Consistent marginals for the spin-(1, ½) Heisenberg chain with three-site exchange

Each cell n ∈ ℤ has spins aₙ and bₙ of lengths 1 and ½ (ħ = 1), and

H = Σₙ [aₙ·bₙ + bₙ·aₙ₊₁ + 0.5 {bₙ·aₙ₊₁, aₙ₊₁·bₙ₊₁}],

where braces are an anticommutator. Bound the ground-state energy per cell, e, by requiring a cluster's density matrix to look translation invariant.

Gaps and percentages come from the printed, rounded numbers, unless stated otherwise.

On the consecutive sites a₁, b₁, a₂, b₂, a₃, b₃ (written a₁…b₃), sharing each term equally among its copies gives

K = (1/3) (a₁·b₁ + a₂·b₂ + a₃·b₃) + (1/2) (b₁·a₂ + b₂·a₃) + (1/4) ({b₁·a₂, a₂·b₂} + {b₂·a₃, a₃·b₃}),

whose translates add up to H. The lowest sectors of K begin at −1.253 for total spin ½ (13 multiplets), −1.248 for 3/2 (17) and −1.239 for 5/2 (12). So e ≥ −1.253 (bounds are verified and rounded outwards). Averaged over translations, the true state has the same reduced density matrix (marginal) on a₁…b₂ and a₂…b₃, and minimizing ⟨K⟩ under that condition raises the bound to −1.143. To see what matters, each row below requires one more operator to have the same mean on all its copies in the cluster. Each was picked for its gain and simplicity, from up to 13 tried at that step.

operator | copies' means in the previous optimal density matrix | e ≥ | part of the full gain so far | lost if only this row is dropped (from unrounded values)
aₙ·bₙ | −0.66, −0.10, −0.12 | −1.164 | 81% | 33%
{bₙ·aₙ₊₁, aₙ₊₁·bₙ₊₁} (anticommutator) | −0.001, −0.36 | −1.156 | 88% | 12%
{aₙ·aₙ₊₁, aₙ₊₁·bₙ₊₁} (anticommutator) | 0.59, −0.45 | −1.153 | 91% | 5%
{bₙ·aₙ, aₙ·aₙ₊₁} (anticommutator) | −1.31, −0.80 | −1.149 | 95% | 3%
aₙ·bₙ₊₁ | −0.21, −0.11 | −1.148 | 95% | 3%
aₙ·aₙ₊₁ | 0.17, 0.06 | −1.147 | 96% | 2%
{bₙ·aₙ, aₙ·bₙ₊₁} (anticommutator) | 0.204, 0.273 | −1.146 | 97% | 1%

The multipliers of these conditions add terms that cancel between translates. Rounded, they give the certificate

K′ = 0.09 a₁·b₁ + 0.58 a₂·b₂ + 0.33 a₃·b₃ + 0.5 b₁·a₂ + 0.5 b₂·a₃ + 0.32 {b₁·a₂, a₂·b₂} + 0.18 {b₂·a₃, a₃·b₃} + 0.05 {a₁·a₂, a₂·b₂} − 0.05 {a₂·a₃, a₃·b₃} − 0.02 {b₁·a₁, a₁·a₂} + 0.02 {b₂·a₂, a₂·a₃} − 0.07 a₁·b₂ + 0.07 a₂·b₃ + 0.03 a₁·a₂ − 0.03 a₂·a₃ − 0.03 {b₁·a₁, a₁·b₂} + 0.03 {b₂·a₂, a₂·b₃}.

The lowest sectors of K′ begin at −1.148 for total spin ½, −1.145 for 3/2 and −1.143 for 5/2. So e ≥ −1.148. The last row's −1.146 uses the multipliers before rounding, and the full −1.143 uses all the conditions, in separate certificates.

Matrix-product states of bond dimension χ give e ≤ −1.066 (χ = 2), −1.092 (χ = 4), −1.096 (χ = 8) and −1.097 (χ = 16 to 32). The best product state found has −0.750, so the correlation energy is about 0.347. The table's three lower bounds impose no condition, equal means for the terms of H, and equal marginals. The gap from the third to −1.097 is given relative to the correlation energy.

best cluster tried of each length | states | no condition | terms of H | marginals | gap | time
b₁a₂b₂ | 12 | −1.25 | −1.25 | −1.25 | 44% | 0.05 s
a₁…b₂ | 36 | −1.308 | −1.25 | −1.25 | 44% | 0.06 s
b₁…b₃ | 72 | −1.198 | −1.167 | −1.167 | 20% | 0.09 s
a₁…b₃ | 216 | −1.253 | −1.156 | −1.143 | 13% | 0.1 s
b₁…b₄ | 432 | −1.169 | −1.134 | −1.125 | 8.1% | 0.2 s
a₁…b₄ | 1296 | −1.212 | −1.128 | −1.119 | 6.3% | 0.6 s
b₁…b₅ | 2592 | −1.153 | −1.120 | −1.112 | 4.3% | 2 s

Hence −1.112 ≤ e ≤ −1.097. The lower bound comes from the marginals on b₁…b₅, by a separate certificate that is not printed. On b₁…b₅, operators outside H close 35% of the gap left at −1.120.

uncertified mean | optimum on 6 spins | on 9 | trial state
aₙ·bₙ | −0.524 | −0.550 | −0.564
bₙ·aₙ₊₁ | −0.522 | −0.550 | −0.564
{bₙ·aₙ₊₁, aₙ₊₁·bₙ₊₁} | −0.194 | −0.024 | 0.062
{aₙ·aₙ₊₁, aₙ₊₁·bₙ₊₁} | 0.369 | −0.476 | −0.617
{bₙ·aₙ, aₙ·aₙ₊₁} | −0.357 | −1.133 | −1.211
aₙ·bₙ₊₁ | −0.114 | −0.183 | −0.217
aₙ·aₙ₊₁ | −0.126 | 0.550 | 0.645
{bₙ·aₙ, aₙ·bₙ₊₁} | 0.122 | 0.367 | 0.393

The optimum has entropy 2.28 bits on a₁…b₃ but 3.23 on a₁…b₂, a drop that no translation-invariant state can have. On b₁…b₅ the drop is 0.15 bits.

With coefficient g on O = {bₙ·aₙ₊₁, aₙ₊₁·bₙ₊₁}, equal marginals within a₁…b₄ and freshly optimized trial states with χ ≤ 16 give:

g | e ≥ | e ≤ | product state | gap | ⟨O⟩ at the optimum | in the trial state
0.25 | −1.2406 | −1.2365 | −0.8750 | 1.1% | 0.775 | 0.795
0.5 | −1.119 | −1.097 | −0.750 | 6.3% | −0.118 | 0.063
0.75 | −1.197 | −1.150 | −0.633 | 9.1% | −0.370 | −0.355
1 | −1.297 | −1.251 | −0.601 | 7.1% | −0.425 | −0.451
1.5 | −1.535 | −1.507 | −0.750 | 3.7% | −0.550 | −0.561